N-representability conditions along a potential curve: starting from 7 electrons in 6 orbitals of the radical cation of carbon disulfide with its C–S3 bond stretched to 1.85 Å

We compare three geometries.
A. CS₂⁺, the radical cation of carbon disulfide (SMILES S=C=S, with its heavy atoms numbered from the left), with its C–S3 bond stretched from 1.56 to 1.85 Å. It lies along z. Bond lengths in Å: S1–C 1.56.
B. CS₂⁺, the radical cation of carbon disulfide, with its C–S3 bond stretched from 1.56 to 2.65 Å. It lies along z. Bond lengths in Å: S1–C 1.56.
C. CS₂⁺, the radical cation of carbon disulfide, with its C–S3 bond stretched from 1.56 to 3.20 Å. It lies along z. Bond lengths in Å: S1–C 1.56.

We keep 7 electrons in 6 atom-centred combinations of ROHF/cc-pVDZ orbitals of the doublet, and freeze the other 30. They are 1 = px(S3), 2 = py(S1), 3 = py(C), 4 = px(S1), 5 = px(C), 6 = py(S3).

H = Σ h_pq E_pq + ½ Σ (pq|rs)(E_pq E_rs − δ_qr E_ps), where E_pq = a_p†a_q + b_p†b_q, and a and b annihilate up and down electrons. Our bounds are for this finite model, defined by these rounded integrals, with h_pq = h_qp, (pq|rs) = (qp|rs) = (rs|pq) and all others zero. Repulsion integrals under 2 were replaced by their mean field. All energies are in millihartree. H leaves out the nuclear repulsion and the frozen electrons' energy, which change with the geometry, so only the gaps can be compared between geometries. Each integral is given at A/B/C.
h11 = −2269/−2170/−2142, h22 = −2300/−2154/−2074, h33 = −2539/−2201/−2042, h44 = −2301/−2154/−2074, h55 = −2539/−2201/−2042, h66 = −2276/−2178/−2151, h14 = 15/4/1, h15 = −57/−12/−5, h23 = −121/−127/−133, h26 = 16/4/1, h36 = −59/−11/−5, h45 = −121/−127/−133
(11|11) = 490/495/500, (11|22) = 152/123/109, (11|33) = 255/187/158, (11|44) = 152/123/110, (11|55) = 260/189/159, (11|66) = 439/444/449, (22|22) = 497/495/493, (22|33) = 302/300/300, (22|44) = 441/439/437, (22|55) = 293/292/292, (22|66) = 152/123/110, (33|33) = 629/623/621, (33|44) = 293/292/292, (33|55) = 565/559/557, (33|66) = 259/189/159, (44|44) = 498/495/493, (44|55) = 300/300/300, (44|66) = 151/123/110, (55|55) = 632/623/621, (55|66) = 255/188/158, (66|66) = 499/505/510
(15|15) = 3/0/0, (16|16) = 28/28/28, (23|23) = 6/6/6, (24|24) = 28/28/28, (35|35) = 33/32/32, (36|36) = 3/0/0, (45|45) = 6/6/6
(11|14) = 2/0/0, (11|15) = 0/−2/−2, (11|23) = −3/−2/0, (11|36) = 0/−2/0, (11|45) = −4/−2/0, (22|15) = −5/0/0, (22|23) = 4/4/3, (22|36) = −4/0/0, (22|45) = 4/3/2, (33|14) = −2/0/0, (33|15) = −7/−3/0, (33|23) = −7/−6/−6, (33|26) = −2/0/0, (33|36) = −7/−2/0, (33|45) = −5/−5/−6, (44|15) = −5/0/0, (44|23) = 3/3/2, (44|36) = −4/0/0, (44|45) = 5/4/3, (55|14) = −2/0/0, (55|15) = −9/−3/0, (55|23) = −6/−5/−6, (55|26) = −2/0/0, (55|36) = −5/−2/0, (55|45) = −6/−6/−6, (66|15) = 0/−2/0, (66|23) = −4/−2/0, (66|36) = 0/−3/−2, (66|45) = −4/−2/0
(15|36) = 2/0/0, (16|35) = 2/0/0, (23|45) = 4/4/4, (24|35) = 4/4/4

We want one set of conditions that bounds the energy E of the lowest doublet well at all three geometries. Which are needed where? The variational 2-RDM (two-electron reduced density matrix) lower bound, or bootstrap, is a semidefinite program. Its unknowns are the one- and two-body moments (expectation values), and it minimizes ⟨H⟩ under conditions that the true state meets. The moments that it finds, the minimizer, need not be those of any state. They can be taken real, and averaged over spin rotations and the changes of orbitals' signs that leave H unchanged. For an open shell, averaging over rotations makes the program smaller but the bound weaker. We start with the sum rules ⟨N⟩ = 7, ⟨E_pq N⟩ = 7⟨E_pq⟩ and ⟨S²⟩ = ¾, and with ⟨O†O⟩ ≥ 0 for every O that removes two electrons (the P condition), adds two (Q) or moves one (G). At each step we try further conditions, going on to larger ones, up to a limit, if none gains much. We shortlist them by their results, and from that list keep the cheapest that lowers the largest gap at least half as much as the best.

For orbital 1, say, α1 = a1†a1, β1 = b1†b1, α1′ = 1 − α1, n1 = E11, m1 = 2 − n1, q1 = n1 − 1, S1 is its spin, and z1 and s1 project on zero and single occupation. Numbers are computed in floating point unless they are called proved. Proved bounds are rounded outwards. Unproved energies and gains can be off by 1 in their last digit, as we round them so that they add up. Working uses the printed numbers, an expectation value given without working uses the unrounded moments, and a 0 may be a small number rounded.

The upper bounds come from trial states. Their main configurations are given as the number of electrons in each orbital, with their weights rounded down.
At A, the lowest doublet eigenvector is at −10986.301, with 211111 27.5%, 211201 20.1%, 220111 14.7%, 111211 6.9%, 202201 4.9%, 220201 3.2%.
At B, the lowest doublet eigenvector is at −10284.566, with 211111 30.3%, 211201 25.2%, 220111 24.3%, 220201 6.1%, 202201 4.6%, 220021 4.3%.
At C, the lowest doublet eigenvector is at −9997.918, with 211111 27.7%, 220111 26.2%, 211201 26.0%, 220201 7.7%, 220021 4.2%, 202201 4.1%.

Step 1. P, Q and G leave gaps of 19.718, 3.080 and 2.288.

We look at A. We show a few of the moments, rounded, in units of 10⁻³. We mostly pick ones that differ a lot from the trial state's, or that a test below depends on.
moment | meaning | trial state | minimizer
m1 | holes in px(S3) | 167 | 615
q4 | excess electrons in px(S1) | 359 | 284
q6 | excess electrons in py(S3) | −13 | 364
z1 | px(S3) empty | 3 | 19
m1q6 | holes in px(S3) times excess electrons in py(S3) | 14 | 422
S1·S5 | spin correlation of px(S3) and px(C) | −81 | −152
E63 | an electron from py(C) to py(S3) | 278 | 386
Against the trial state, the minimizer changes the terms of H that move no electrons by −26.52. Among the others, it saves most on moving an electron from py(C) to py(S3) (−16.63).

To find the numbered tests, we scan thousands of simple inequalities at the minimizer, and pick a few that it breaks, favouring short ones with a large estimated gain.

(1) X = m1 − q6, or 3 less the electrons in px(S3) and py(S3), takes integer values, so X² ≥ X.
⟨X⟩ = ⟨m1 − q6⟩ = 615 − 364 = 251
⟨X²⟩ = ⟨1 + m1 + 2 z1 − s6 − 2 m1q6⟩ = 1000 + 615 + 2(19) − 601 − 2(422) = 208
⟨½X(X − 1)⟩ = ½(208) − ½(251) = −21.5, which is impossible. The trial state gives 16.3.

(2) An odd number of electrons in px(S3), px(S1) and px(C) leaves a net spin. With Y = m1 − q4 − q5 − 1 and T = S1 + S4 + S5, Y + 2Tz is odd, so its square is at least 1, and averaging over rotations gives 3Y² + 4T² ≥ 3.
⟨Y²⟩ = ⟨3 − m1 + 2 q4 + 2 q5 + 2 z1 − s4 − s5 − 2 m1q4 − 2 m1q5 + 2 q4q5⟩ = 3000 − 615 + 2(284) + 2(−148) + 2(19) − 604 − 636 − 2(180) − 2(12) + 2(−309) = 453
⟨T²⟩ = ⟨¾ s1 + ¾ s4 + ¾ s5 + 2 S1·S4 + 2 S1·S5 + 2 S4·S5⟩ = ¾(577) + ¾(604) + ¾(636) + 2(17) + 2(−152) + 2(−382) ≈ 329
⟨3Y² + 4T² − 3⟩ = 3(453) + 4(329) − 3000 = −325, which is impossible. The trial state gives 42.

We look at B. The unit is now 10⁻⁴.
moment | meaning | trial state | minimizer
q3q6 | excess electrons in py(C) times excess electrons in py(S3) | −11 | −132
S2·S6 | spin correlation of py(S1) and py(S3) | 36 | 285
S3·S6 | spin correlation of py(C) and py(S3) | −36 | −534
E51 | an electron from px(S3) to px(C) | 674 | 741
E63 | an electron from py(C) to py(S3) | 434 | 578
Against the trial state, the minimizer changes the terms of H that move no electrons by −7.26. Among the others, it saves most on moving an electron from py(C) to py(S3) (−0.55), then an electron from px(S3) to px(C) (−0.27), then two electrons from py(S1) and px(S1) to py(C) and px(C) (−0.26).

(3) An odd number of electrons in py(S1), py(C) and py(S3) leaves a net spin. With Y = q2 + q3 + q6 and T = S2 + S3 + S6, Y + 2Tz is odd, so 3Y² + 4T² ≥ 3.
⟨Y²⟩ = ⟨3 − s2 − s3 − s6 + 2 q2q3 + 2 q2q6 + 2 q3q6⟩ = 30000 − 5930 − 5931 − 9690 + 2(−4054) + 2(83) + 2(−132) = 243
⟨T²⟩ = ⟨¾ s2 + ¾ s3 + ¾ s6 + 2 S2·S3 + 2 S2·S6 + 2 S3·S6⟩ = ¾(5930) + ¾(5931) + ¾(9690) + 2(−4390) + 2(285) + 2(−534) ≈ 6885
⟨3Y² + 4T² − 3⟩ = 3(243) + 4(6885) − 30000 = −1731, which is impossible. The trial state gives 318. Mixing in 1731/2049 ≈ 84% of the trial state would repair it, so alone it can close at most that much of the gap.

We look at C.
moment | meaning | trial state | minimizer
S3·S6 | spin correlation of py(C) and py(S3) | −4 | −558
S4·S6 | spin correlation of px(S1) and py(S3) | 0 | 80
S5·S6 | spin correlation of px(C) and py(S3) | −1 | 250
E54² | a pair from px(S1) to px(C) | 2615 | 2498
E32E54 | electrons from py(S1) to py(C) and from px(S1) to px(C) | 5918 | 5664
Against the trial state, the minimizer changes the terms of H that move no electrons by −5.84. Among the others, it saves most on moving two electrons from py(S1) and px(S1) to py(C) and px(C) (−0.20), then a pair from px(S1) to px(C) (−0.07), then a pair from py(S1) to py(C) (−0.07).

(4) An odd number of electrons in px(S1), px(C) and py(S3) leaves a net spin. With Y = q4 + q5 + q6 and T = S4 + S5 − S6, Y + 2Tz is odd, so 3Y² + 4T² ≥ 3.
⟨Y²⟩ = ⟨3 − s4 − s5 − s6 + 2 q4q5 + 2 q4q6 + 2 q5q6⟩ = 30000 − 5684 − 5683 − 9979 + 2(−4314) + 2(3) + 2(0) = 32
⟨T²⟩ = ⟨¾ s4 + ¾ s5 + ¾ s6 + 2 S4·S5 − 2 S4·S6 − 2 S5·S6⟩ = ¾(5684) + ¾(5683) + ¾(9979) + 2(−4224) − 2(80) − 2(250) = 6901.5
⟨3Y² + 4T² − 3⟩ = 3(32) + 4(6901.5) − 30000 = −2298, which is impossible. The trial state gives 279.

Erdahl's T1 condition is ⟨O†O + OO†⟩ ≥ 0 for any sum O of products of three annihilators. The three-body terms cancel. T2 is like T1, but for products of a creator followed by two annihilators. Braces limit O to some orbitals. Three sets in braces give the orbitals for each of O's three factors. Doublet or quartet limits O to that spin. We can ask that a few orbitals have a positive reduced density matrix, with only the electron numbers and spins that the other orbitals can complete. Its higher moments are new unknowns, shared with any other condition on those orbitals.
A condition's cost is its number of Lagrange multipliers: one for an equation or inequality, and r(r + 1)/2 for each spin block with r rows, which makes 2034 for P, Q and G. Its gain is the rise in the bound when we add it and solve again.
To search for good orbitals for a type of condition, we estimate the gains of many choices at one geometry, solve with up to three of the most promising, and list the best at that geometry. Other candidates may just take the orbitals of a numbered test. In all we solve with 22 conditions, and list 14.
condition | cost | gain at A | gain at B | gain at C | largest gap
(3) alone | 1 | 0.254 | 0.030 | 0.008 | 19.464
(4) alone | 1 | 0.000 | 0.014 | 0.008 | 19.718
density matrix of {1,6} | 15 | 1.229 | 0.000 | 0.000 | 18.489
(2) for every choice of orbitals | 20 | 0.480 | 0.031 | 0.008 | 19.238
T2 on {6}†{1,4}{4,5} | 34 | 0.256 | 0.037 | 0.009 | 19.462
quartet T1 on {2,3,4,5,6} | 55 | 0.255 | 0.044 | 0.011 | 19.463
density matrix of {1,4,5} | 104 | 1.556 | 0.011 | 0.001 | 18.162
density matrix of {2,3,6} | 104 | 1.380 | 0.085 | 0.015 | 18.338
density matrix of {4,5,6} | 104 | 0.017 | 0.041 | 0.009 | 19.701
quartet T1 | 210 | 2.146 | 0.131 | 0.012 | 17.572
T1 on {1,4,5,6} | 220 | 1.250 | 0.061 | 0.009 | 18.468
T1 on {2,3,4,5} | 220 | 0.063 | 0.121 | 0.278 | 19.655
density matrices of {1,2,3}, {1,4,5} and {2,3,6} | 312 | 2.958 | 0.109 | 0.015 | 16.760
T2 on {2,3,6}†{1,4,5}{1,4,5} | 423 | 2.296 | 0.222 | 0.053 | 17.422
We keep the density matrix of {1,4,5}, and the gaps become 18.162, 3.069 and 2.287.

Step 2. The largest gap is at A. The unit is now 10⁻³.
moment | meaning | trial state | minimizer
m1 | holes in px(S3) | 167 | 624
q6 | excess electrons in py(S3) | −13 | 381
q2q6 | excess electrons in py(S1) times excess electrons in py(S3) | −26 | 104
E63 | an electron from py(C) to py(S3) | 278 | 394
E51E63 | electrons from px(S3) to px(C) and from py(C) to py(S3) | 184 | 323

(5) This tests the amplitude for moving an electron from py(S1) to py(S3) with the T2 operators u = b6†a2a3, v = b6†a3a6 and w = b3†a2a6, writing (u,v) for ⟨u†v + vu†⟩.
(u,u) = ⟨α2α3β6′ + α2′α3′β6⟩ = ⟨¼ + ¼ q2q3 − ¼ q2q6 − ¼ q3q6 + ⅓ S2·S3 + ⅓ S2·S6 + ⅓ S3·S6⟩ = 250 + ¼(−304) − ¼(104) − ¼(−134) + ⅓(−395) + ⅓(23) + ⅓(−149) ≈ 7.8
(v,v) = ⟨α3α6β6′ + α3′α6′β6⟩ = ⟨½ s6 + ⅔ S3·S6⟩ = ½(583) + ⅔(−149) ≈ 192
(w,w) = ⟨α2β3′α6 + α2′β3α6′⟩ = ⟨¼ − ¼ q2q3 + ¼ q2q6 − ¼ q3q6 + ⅓ S2·S3 + ⅓ S2·S6 + ⅓ S3·S6⟩ = 250 − ¼(−304) + ¼(104) − ¼(−134) + ⅓(−395) + ⅓(23) + ⅓(−149) ≈ 212
(u,v) = ⟨−a6†a2α3 + a6†a2β6⟩ = ⟨−⅙ E62 + ½ E62n6 − ⅙ E62q3 + ⅙ E32E63⟩ = −⅙(−170) + ½(−127) − ⅙(−109) + ⅙(430) ≈ 55
(u,w) = ⟨−a6†b6†b3a3⟩ = ⟨−½ E63²⟩ = −½(14) = −7
(v,w) = ⟨−a2†b6†b3a3⟩ = ⟨−½ E23E63⟩ = −½(154) = −77
For O = 13u − 4v − w, (O,O) = 169(7.8) + 16(192) + 212 − 104(55) − 26(−7) + 8(−77) ≈ −1552, which is impossible. The trial state gives 2184.

(6) This tests the amplitude for moving two electrons from py(C) and px(S1) to py(S1) and px(C) with the T1 operators u = a1a2a3, v = a2a5a6 and w = a3a4a6.
(u,u) = ⟨α1α2α3 + α1′α2′α3′⟩ = ⟨¼ + ¼ q2 + ¼ q3 − ¼ m1q2 − ¼ m1q3 + ¼ q2q3 + ⅓ S1·S2 + ⅓ S1·S3 + ⅓ S2·S3⟩ = 250 + ¼(258) + ¼(−136) − ¼(185) − ¼(−116) + ¼(−304) + ⅓(2) + ⅓(−8) + ⅓(−395) ≈ 54
(v,v) = ⟨α2α5α6 + α2′α5′α6′⟩ = ⟨¼ + ¼ q2q5 + ¼ q2q6 + ¼ q5q6 + ⅓ S2·S5 + ⅓ S2·S6 + ⅓ S5·S6⟩ = 250 + ¼(57) + ¼(104) + ¼(−29) + ⅓(−38) + ⅓(23) + ⅓(−5) ≈ 276
(w,w) = ⟨α3α4α6 + α3′α4′α6′⟩ = ⟨¼ + ¼ q3q4 + ¼ q3q6 + ¼ q4q6 + ⅓ S3·S4 + ⅓ S3·S6 + ⅓ S4·S6⟩ = 250 + ¼(61) + ¼(−134) + ¼(83) + ⅓(−38) + ⅓(−149) + ⅓(5) ≈ 192
(u,v) = ⟨−a5†a6†a3a1⟩ = ⟨−⅙ E51E63 + ⅙ E61E53⟩ = −⅙(323) + ⅙(−151) = −79
(u,w) = ⟨a4†a6†a2a1⟩ = ⟨⅙ E41E62 − ⅙ E61E42⟩ = ⅙(−46) − ⅙(29) = −12.5
(v,w) = ⟨a2†a5†a4a3⟩ = ⟨⅙ E23E54 − ⅙ E53E24⟩ = ⅙(886) − ⅙(−385) ≈ 212
For O = u + v − w, (O,O) = 54 + 276 + 192 + 2(−79) − 2(−12.5) − 2(212) = −35, which is impossible. The trial state gives 7.8.

T2′ extends T2 by letting each of its two squares add its own single annihilators, on any of the same orbitals, to O.
We solve with 27 conditions, and list 10. From a long list like this one we also drop some at random, but never the best of all at that geometry.
condition | cost | gain at A | gain at B | gain at C | largest gap
(5) with any coefficients | 6 | 0.261 | 0.040 | 0.008 | 17.901
(6) with any coefficients | 6 | 0.662 | 0.014 | 0.000 | 17.500
T2 on {1,2} | 39 | 0.000 | 0.000 | 0.000 | 18.162
(5) for every choice of orbitals | 120 | 0.258 | 0.000 | 0.000 | 17.904
T1 on {2,3,5,6} | 220 | 1.106 | 0.101 | 0.020 | 17.056
T2 on {1,4,5}†{2,3}{2,6} | 276 | 1.554 | 0.177 | 0.027 | 16.608
T1 on {2,4}{3,6}{1,3,5} | 308 | 1.327 | 0.203 | 0.066 | 16.835
T1 on {2,3,4,5,6} | 875 | 2.131 | 0.457 | 0.372 | 16.031
T2′ on {1,3,4,5,6}†{2,3}{2,3,6} | 1498 | 2.135 | 0.267 | 0.058 | 16.027
density matrices of {1,2,3,6} and {2,3,4,6} | 1692 | 9.901 | 1.228 | 0.870 | 8.261
We keep the density matrices of {1,2,3,6} and {2,3,4,6}, and the gaps become 8.261, 1.841 and 1.417.

Step 3. The largest gap is at A. The unit is now 10⁻⁴.
moment | meaning | trial state | minimizer
m1 | holes in px(S3) | 1675 | 5420
q6 | excess electrons in py(S3) | −126 | 3456
s6 | py(S3) singly occupied | 9313 | 6036
E62 | an electron from py(S1) to py(S3) | −79 | −1268
E63 | an electron from py(C) to py(S3) | 2785 | 3488

We solve with 11 conditions, and list 4.
condition | cost | gain at A | gain at B | gain at C | largest gap
density matrix of {1,2,4,5} | 846 | 3.066 | 1.564 | 1.259 | 5.195
T1 on {1,2,3,4,5} | 875 | 0.362 | 0.356 | 0.256 | 7.899
T1 on {2,4,5}{1,4,5,6}{1,2,3,4,5} | 1730 | 0.903 | 0.353 | 0.211 | 7.358
T2 on {1,4,5}†{1,4,5}{2,3,6} | 1863 | 0.530 | 0.278 | 0.167 | 7.731
We keep the density matrix of {1,2,4,5}, and the gaps become 5.195, 0.277 and 0.158.

Step 4. The largest gap is at A.
moment | meaning | trial state | minimizer
m1 | holes in px(S3) | 1675 | 5887
q6 | excess electrons in py(S3) | −126 | 3931
s6 | py(S3) singly occupied | 9313 | 5609
E62 | an electron from py(S1) to py(S3) | −79 | −1515
E63 | an electron from py(C) to py(S3) | 2785 | 3499

We solve with 20 conditions, and list 9.
condition | cost | gain at A | gain at B | gain at C | largest gap
density matrix of {1,4,6} | 104 | 0.052 | 0.000 | 0.001 | 5.143
T1 on {1,2,3,4} | 220 | 0.000 | 0.000 | 0.000 | 5.195
T2 on {1,2,3} | 423 | 0.000 | 0.000 | 0.000 | 5.195
T1 on {3,5}{1,2,4,5}{2,3,4,5} | 510 | 0.119 | 0.096 | 0.093 | 5.076
density matrix of {1,4,5,6} | 846 | 1.922 | 0.011 | 0.003 | 3.273
all of T1 | 2695 | 0.494 | 0.196 | 0.137 | 4.701
T2′ on {1,3,4,5} | 2928 | 0.266 | 0.098 | 0.076 | 4.929
T2′ on {1,2,3,4,5,6}†{4,5}{1,3,4,5} | 4035 | 0.123 | 0.115 | 0.093 | 5.072
T2 on {2,3,4,5,6}†{3,4,5}{1,2,4,5,6} | 10345 | 0.189 | 0.182 | 0.135 | 5.006
We keep the density matrix of {1,4,5,6}, and the gaps become 3.273, 0.266 and 0.155.

In one more step we find no promising test that differs much from the earlier ones. We solve with 3 conditions, but the one that we would keep lowers the largest gap by only 11%. We stop without it.

The non-parallelity error, the largest gap less the smallest, has gone from 17.430 to 3.118. For comparison, P, Q and G would leave 13.449, 2.358 and 1.889 with all of T1 at a cost of 2695, or 3.112, 0.735 and 0.508 with all of T2′ at a cost of 30201.

For the member of the multiplet with Sz = S, which S₊ annihilates, instead of the average over rotations, P, Q and G alone would cost 5772 and leave an energy gap of 12.181 at A, 2.764 at B and 2.259 at C.

For the conditions that we kept, the Lagrange multipliers write H as a constant plus terms with nonnegative expectation values (a sum-of-squares certificate, too long to print). Rounding them and the trial states, checking in exact arithmetic and rounding the result outwards proves −10989.574 ≤ E(A) ≤ −10986.301, −10284.833 ≤ E(B) ≤ −10284.566 and −9998.073 ≤ E(C) ≤ −9997.917.
Evaluating the certificate in the trial state shows where the remaining gap at A is, rounded so as to add up: 0.185 in P, 0.369 in Q, 1.716 in G, 0.550 in the density matrices of {1,2,3,6} and {2,3,4,6}, 0.203 in the density matrix of {1,2,4,5} and 0.250 in the density matrix of {1,4,5,6}. The other condition has under 0.001.